Weighted Anderson clusters for the spin-(1, 1, ½, ½) Heisenberg chain of linked squares

Each cell n ∈ ℤ has spins aₙ, bₙ, cₙ and dₙ of lengths 1, 1, ½ and ½ (ħ = 1), and

H = Σₙ [aₙ·bₙ + aₙ·cₙ + bₙ·dₙ + cₙ·dₙ + dₙ·aₙ₊₁].

Bound the ground-state energy per cell, e, by sharing each coupling among its copies in a finite cluster, equally and then optimally.

Gaps and percentage ranges come from the printed, rounded bounds, and the ranges are rounded outwards (lower ends down, upper ends up).

If the translates of K add up to H, then e is at least K's lowest level. All bounds are verified and rounded outwards. On the consecutive sites a₁, b₁, c₁, d₁, a₂ (written a₁…a₂), equal shares give

K = a₁·b₁ + a₁·c₁ + b₁·d₁ + c₁·d₁ + d₁·a₂.

The sectors of K begin at −3.368 for total spin 0 (4 multiplets), −4.1311 for 1 (9), −2.871 for 2 (8), −0.623 for 3 (4) and 2.75 for 4 (1). So e ≥ −4.132.

On d₁…a₃, equal shares give

K = a₂·b₂ + a₂·c₂ + b₂·d₂ + c₂·d₂ + (1/2) (d₁·a₂ + d₂·a₃).

The sectors of K begin at −3.847 for total spin ½ (13 multiplets), −4.0204 for 3/2 (17), −2.693 for 5/2 (12), −0.457 for 7/2 (5) and 2.75 for 9/2 (1). So e ≥ −4.021.

The lowest multiplet has ⟨d₁·a₂⟩ = −0.55 and ⟨d₂·a₃⟩ = −0.47. To first order, moving part of a positive coupling to a copy with a higher mean raises the level. Optimizing and rounding gives

K = a₂·b₂ + a₂·c₂ + b₂·d₂ + c₂·d₂ + 0.45 d₁·a₂ + 0.55 d₂·a₃.

The sectors of K begin at −3.845 for total spin ½, −4.018 for 3/2, −2.696 for 5/2, −0.461 for 7/2 and 2.75 for 9/2. So e ≥ −4.018.

Matrix-product states of bond dimension χ give e ≤ −3.512 (χ = 2), −3.946 (χ = 4), −3.959 (χ = 8) and −3.961 (χ = 16 to 48). For 10 of the 22 clusters tried, picked by their results, the table has the lower bound with equal shares, that level's total spin, and the bound with optimized shares. A gap is the distance to −3.961 as a fraction of |e| ≈ 3.961.

cluster | spins | states | equal shares | total spin | gap | optimized | gap | time
a₁…a₂ | 5 | 108 | −4.132 | 1 | 4.3% | −4.132 | 4.3% | 0.02 s
c₁…d₂ | 6 | 144 | −4.274 | 0 | 7.9% | −4.203 | 6.1% | 0.03 s
b₁…c₂ | 6 | 216 | −4.087 | ½ | 3.2% | −4.087 | 3.2% | 0.01 s
d₁…a₃ | 6 | 216 | −4.021 | 3/2 | 1.5% | −4.018 | 1.4% | 0.03 s
a₁…b₂ | 6 | 324 | −4.232 | 0 | 6.8% | −4.132 | 4.3% | 0.04 s
b₁…d₂ | 7 | 432 | −4.050 | 1 | 2.2% | −4.018 | 1.4% | 0.05 s
b₁…a₃ | 8 | 1296 | −4.068 | 0 | 2.7% | −4.018 | 1.4% | 0.1 s
a₁…a₃ | 9 | 3888 | −4.050 | 1 | 2.2% | −3.986 | 0.63% | 0.2 s
b₁…c₃ | 10 | 7776 | −3.985 | 3/2 | 0.61% | −3.979 | 0.45% | 0.3 s
b₁…d₃ | 11 | 15552 | −4.015 | 1 | 1.4% | −3.975 | 0.35% | 1 s

So −3.975 ≤ e ≤ −3.961. The lower bound comes from the row b₁…d₃, whose shares are listed below. The cluster c₁…d₂, which cuts a₁·c₁, b₁·d₁ on the left and d₂·a₃ on the right, leaves an optimized gap of 0.242, which is 4.2 times the 0.057 of d₁…a₃, which cuts b₁·d₁, c₁·d₁ on the left and a₃·b₃, a₃·c₃ on the right.

On b₁…d₃, the rounded shares below, listed from left to right, prove e ≥ −3.975. At the optimum, some state of the lowest level gives all copies of a term one mean. The means are uncertified.

term | copies' means at equal shares | new shares | common mean at the optimum | trial state
aₙ·bₙ | −1.57, −1.58 | 0.67, 0.33 | −1.593 | −1.599
aₙ·cₙ | −0.79, −0.79 | 0.67, 0.33 | −0.797 | −0.799
bₙ·dₙ | −0.73, −0.71, −0.83 | 0.31, 0.66, 0.03 | −0.753 | −0.757
cₙ·dₙ | −0.37, −0.35, −0.41 | 0.31, 0.66, 0.03 | −0.376 | −0.378
dₙ·aₙ₊₁ | −0.52, −0.52 | 0.48, 0.52 | −0.456 | −0.428

The classical energy is −2.75, so fluctuations deepen it by 44.0 to 44.6%. Linear spin-wave theory gives −3.8098, above [−3.975, −3.961].

With coupling J on dₙ·aₙ₊₁, the cluster d₁…a₃ has these rounded best shares. The upper bounds use χ ≤ 16.

J | equal-share bound | shares of dₙ·aₙ₊₁ | e ≥ | e ≤
0.25 | −3.7672 | 0.11, 0.14 | −3.7670 | −3.7623
0.5 | −3.820 | 0.22, 0.28 | −3.819 | −3.800
1.5 | −4.314 | 0.65, 0.85 | −4.310 | −4.221
2 | −4.665 | 0.875, 1.125 | −4.660 | −4.555